Glauber dynamics of the Ising model with mixed couplings in a field on the sawtooth chain

Every site of the sawtooth chain (each base site has 2 base bonds and 2 slanted bonds; each tip site has 2 slanted bonds) has a spin + or −. A configuration's weight has a factor 5/2 per base bond with equal spins, 5/6 per slanted bond with equal spins and 2 per +. At rate 1 each site is redrawn given the rest. Bound the generator's least nonzero decay rate Δ, for all large periodic systems whose length is a multiple of 6 cells.

All bounds and ranges are rounded outwards (lower limits down, upper ones up). The percentage width comes from the printed bounds.

Dobrushin's bound. A one-site difference between two coupled copies heals at rate 1. It spreads to a neighbour no faster than its influence, the total variation by which it changes that neighbour's law. So Δ ≥ 1 − Σ influence. Throughout, outside neighbours are treated as independent, even if shared or adjacent, which only adds cases. A site's law, as one neighbour (the partner) changes, with one row for each value of its odds:
other neighbours | odds +:− without the partner | P(+) if the partner is +, − | influence (decimals rounded up)
base site, base bond (largest only):
base +, slanted ++ | 125:36 | 625/697, 25/43 | 0.3154
base +, slanted +− | 5:1 | 25/27, 2/3 | 7/27
base −, slanted ++ | 5:9 | 25/43, 2/11 | 189/473
base −, slanted +− | 4:5 | 2/3, 8/33 | 14/33
base −, slanted −− | 144:125 | 72/97, 288/913 | 0.4269
base site, slanted bond (largest only):
base ++, slanted + | 125:12 | 625/697, 25/27 | 550/18819
base +−, slanted + | 5:3 | 25/43, 2/3 | 11/129
base +−, slanted − | 12:5 | 2/3, 72/97 | 22/291
base −−, slanted + | 4:15 | 2/11, 8/33 | 2/33
base −−, slanted − | 48:125 | 8/33, 288/913 | 200/2739
tip site, slanted bond:
slanted + | 5:3 | 25/43, 2/3 | 11/129
slanted − | 12:5 | 2/3, 72/97 | 22/291
With the largest influences rounded up, weighting base and tip sites 5:1 multiplies each term by the neighbour's weight over the site's, and 1 − max(2·0.4269 + (2/5)·11/129, 10·11/129) gives Δ ≥ 0.112.

Pairs. Minus the generator is a sum H of projectors hₓ = 1 − (conditional average over site x), which commute unless adjacent, so H² ≥ H + Σ{h,h′} over bonds. Also {h,h′} ≥ −c(th + h′/t) for any t > 0, with c the two sites' maximal correlation given the rest. The largest distinct values:
bond | their odds without each other | joint weights | c²
base | 144:125, 144:125 | [[20736,7200], [7200,15625]] | 0.1822
slanted | 5:3, 5:3 | [[25,18], [18,9]] | 99²/(43·27·43·27) = 121/16641
So the largest c on each bond equals the largest influence, and this gains nothing on Dobrushin.

The coefficient of h may depend on the other sites, which h leaves alone. An exact check shows {h,h′} + ah + a′h′ ≥ 0 with these a, listed by the site's odds without its partner, for partner +, −:
base site, base bond: 125:36 → 0.39, 0.24; 144:125 → 0.5, 0.36; 5:1 → 0.34, 0.19; 36:5 → 0.32, 0.14; 5:9 → 0.5, 0.35; 4:5 → 0.51, 0.37
base site, slanted bond: 125:12 → −0.01, 0.09; 15:1 → −0.01, 0.06; 5:3 → 0.01, 0.05; 12:5 → 0.01, 0.06; 4:15 → 0.03, 0; 48:125 → 0.03, 0.02
tip site, slanted bond: 5:3 → 0.37, 0.35; 12:5 → 0.4, 0.37
Over its bonds, a site's a add up, for example, to 2·0.39 − 2·0.01 = 0.76 amid base ++, slanted ++ (base); 0.24 + 0.5 + 2·0.01 = 0.76 amid base +−, slanted ++ (base); 0.19 + 0.51 + 0.05 + 0.01 = 0.76 amid base +−, slanted +− (base); 0.5 + 0.14 + 2·0.06 = 0.76 amid base +−, slanted −− (base); 2·0.35 + 2·0.03 = 0.76 amid base −−, slanted ++ (base); 2·0.37 + 0 + 0.03 = 0.77 amid base −−, slanted +− (base); 2·0.36 + 2·0.02 = 0.76 amid base −−, slanted −− (base). The largest possible sum is 0.77, so Δ ≥ 0.23.

Clusters. A semidefinite program shares the products in H² among the bonds and the connected sets of k sites, so that each set's Σb{h,h′} + Σah is ≥ 0 for every boundary. Then Δ ≥ 1 − Σa, summed over the sets that contain a site.
k | shapes | boundary cases | Δ ≥ (each a constant) | Δ ≥ (each a depends on the neighbours) | unknowns in the latter | seconds
2 | 2 | 33 | 0.113 | 0.261 | 28 | 0.02
3 | 4 | 163 | 0.189 | 0.306 | 122 | 0.2
4 | 5 | 448 | 0.235 | 0.319 | 230 | 4
Without the positive products of non-neighbours, k = 4 gives 0.274.

Upper bound. Δ ≤ ⟨H²⟩/⟨H⟩ for any test function. Take Σεₓuₓ, with u = 1, −1 on +, − and ε changing sign across slanted bonds only, of size 4:1 on base and tip sites. With dₓ = hₓuₓ, the ratio is 1 + 2Σ_bonds Re(ε*ε′)⟨dd′⟩/Σ_sites |ε|²⟨d²⟩. Each average lies between its extremes over all boundary conditions of a surrounding patch:
patch | ⟨d²⟩ base | ⟨d²⟩ tip | ⟨dd′⟩ base | ⟨dd′⟩ slanted | Δ ≤
7 sites (0.02 s) | 0.432 to 0.649 | 0.901 to 0.945 | −0.229 to −0.127 | 0.0355 to 0.0527 | 0.592
10 sites (0.03 s) | 0.465 to 0.56 | 0.921 to 0.941 | −0.186 to −0.138 | 0.0382 to 0.0457 | 0.493
14 sites (0.06 s) | 0.482 to 0.518 | 0.93 to 0.938 | −0.165 to −0.147 | 0.0395 to 0.0424 | 0.422
20 sites (0.8 s) | 0.489 to 0.498 | 0.934 to 0.936 | −0.156 to −0.151 | 0.0401 to 0.0408 | 0.386
Per cell, the last is 1 + (−32·0.151 − 16·0.0401)/(16·0.498 + 0.936). So 0.319 ≤ Δ ≤ 0.386, a width of 17% of the upper bound.